Building the Kantorovich potential of three electrons on 8 sites of a square lattice

A finite lattice model has three electrons, at most one per site. The sites are A (0,0), B (0,1), C (1,1), D (0,2), E (1,2), F (1,3), G (2,3), H (3,3):

  A
  B C
  D E
    F G H

The softened Coulomb pair energy 200/√(r² + 1) is rounded to w = 141, 115, 89, 82, 67, 60, 53, 46 at squared distances r² = 1, 2, 4, 5, 8, 10, 13, 18. The mean occupations are ρ = A 0.2, B 0.4, C 0.2, D 0.8, E 0.2, F 0.6, G 0.2, H 0.4. A plan is a mixture of configurations (lists of occupied sites) with these means, and V is the least mean repulsion of any plan. No quantum state with these occupations has less.

The pair energies are
    B   C   D   E   F   G   H
A 141 115  89  82  60  53  46
B     141 141 115  82  67  53
C         115 141  89  82  67
D             141 115  82  60
E                 141 115  82
F                     141  89
G                         141

Given any potential u on the sites, call a configuration's repulsion minus its sum of u its net energy. If c is the lowest of the 56 net energies, averaging gives V ≥ c + Σ u_i ρ_i. Start from the Hartree potential Σ_{j≠i} w_ij ρ_j, rounded: u = A 232, B 276, C 296, D 235, E 344, F 247, G 283, H 190. The lowest is AEG, with c = 250 − 232 − 344 − 283 = −609, so V ≥ −609 + 753.6 = 144.6.

If every lowest configuration has at most k electrons in a set S, but ρ(S) > k, raising u on S by δ gains δ(ρ(S) − k), until a fuller configuration ties. Each step scans many sets for an S with a large gain. It lists the configurations that are lowest, then one that ties with them soonest and its present net energy.
1. S = DF has ρ = 1.4 but gets none from AEG. AEF has 1 there, at 283 − 232 − 344 − 247 = −540, so δ = 69. Now u = (232, 276, 296, 304, 344, 316, 283, 190), c = −609, V ≥ 241.2.
2. S = H has ρ = 0.4 but gets none from AEF, AEG. BEH has 1 there, at 250 − 276 − 344 − 190 = −560, so δ = 49. Now u = (232, 276, 296, 304, 344, 316, 283, 239), c = −609, V ≥ 260.8.
3. S = BD has ρ = 1.2 but gets at most 1 from AEF, AEG, BEH. BDG has 2 there, at 290 − 276 − 304 − 283 = −573, so δ = 36. Now u = (232, 312, 296, 340, 344, 316, 283, 239), c = −645, V ≥ 268.
4. S = ACDEF has ρ = 2 but gets 1 from BDG, BEH. CDG has 2 there, at 279 − 296 − 340 − 283 = −640, so δ = 5. Now u = (237, 312, 301, 345, 349, 321, 283, 239), c = −650, V ≥ 273.
5. S = A has ρ = 0.2 but gets none from BDG, BEH, CDG, DEH. ADG has 1 there, at 224 − 237 − 345 − 283 = −641, so δ = 9. Now u = (246, 312, 301, 345, 349, 321, 283, 239), c = −650, V ≥ 274.8.
6. S = F has ρ = 0.6 but gets none from ADG, BDG, BEH, CDG, DEH. ADF has 1 there, at 264 − 246 − 345 − 321 = −648, so δ = 2. Now u = (246, 312, 301, 345, 349, 323, 283, 239), c = −650, V ≥ 276.

The lowest configurations can now be mixed into ρ, and such a plan attains the bound:
probability | configuration | repulsion | sum of u
0.2 | ADF | 89 + 60 + 115 = 264 | 914
0.2 | BDG | 141 + 67 + 82 = 290 | 940
0.2 | BFH | 82 + 53 + 89 = 224 | 874
0.2 | CDF | 115 + 89 + 115 = 319 | 969
0.2 | DEH | 141 + 60 + 82 = 283 | 933
Hence V = 0.2·264 + 0.2·290 + 0.2·224 + 0.2·319 + 0.2·283 = 276, which is 100.6 below the mean field, Σ_{i<j} w_ij ρ_i ρ_j = 376.6. Relative to that 100.6, the gap was 131% initially, 35% after step 1, 8.0% after step 3 and 1.2% after step 5.

Since c doesn't depend on ρ, the same u is a tangent bound for every other density:
charge moved | tangent bound | exact | an optimal plan
0.2 from A to D | 276 + 0.2·99 = 295.8 | 298.8 | 0.2 BDF + 0.2 BDG + 0.2 CDF + 0.2 DEH + 0.2 DFH
0.2 from E to F | 276 − 0.2·26 = 270.8 | 272.2 | 0.2 ADF + 0.2 BDG + 0.2 BFH + 0.2 CDF + 0.2 DFH
0.2 from H to C | 276 + 0.2·62 = 288.4 | 288.4 | 0.4 CDF + 0.2 ADF + 0.2 BDG + 0.2 BEH
0.6 from D to A | 276 − 0.6·99 = 216.6 | 241 | 0.2 ABF + 0.2 ACF + 0.2 ADG + 0.2 AEH + 0.2 BFH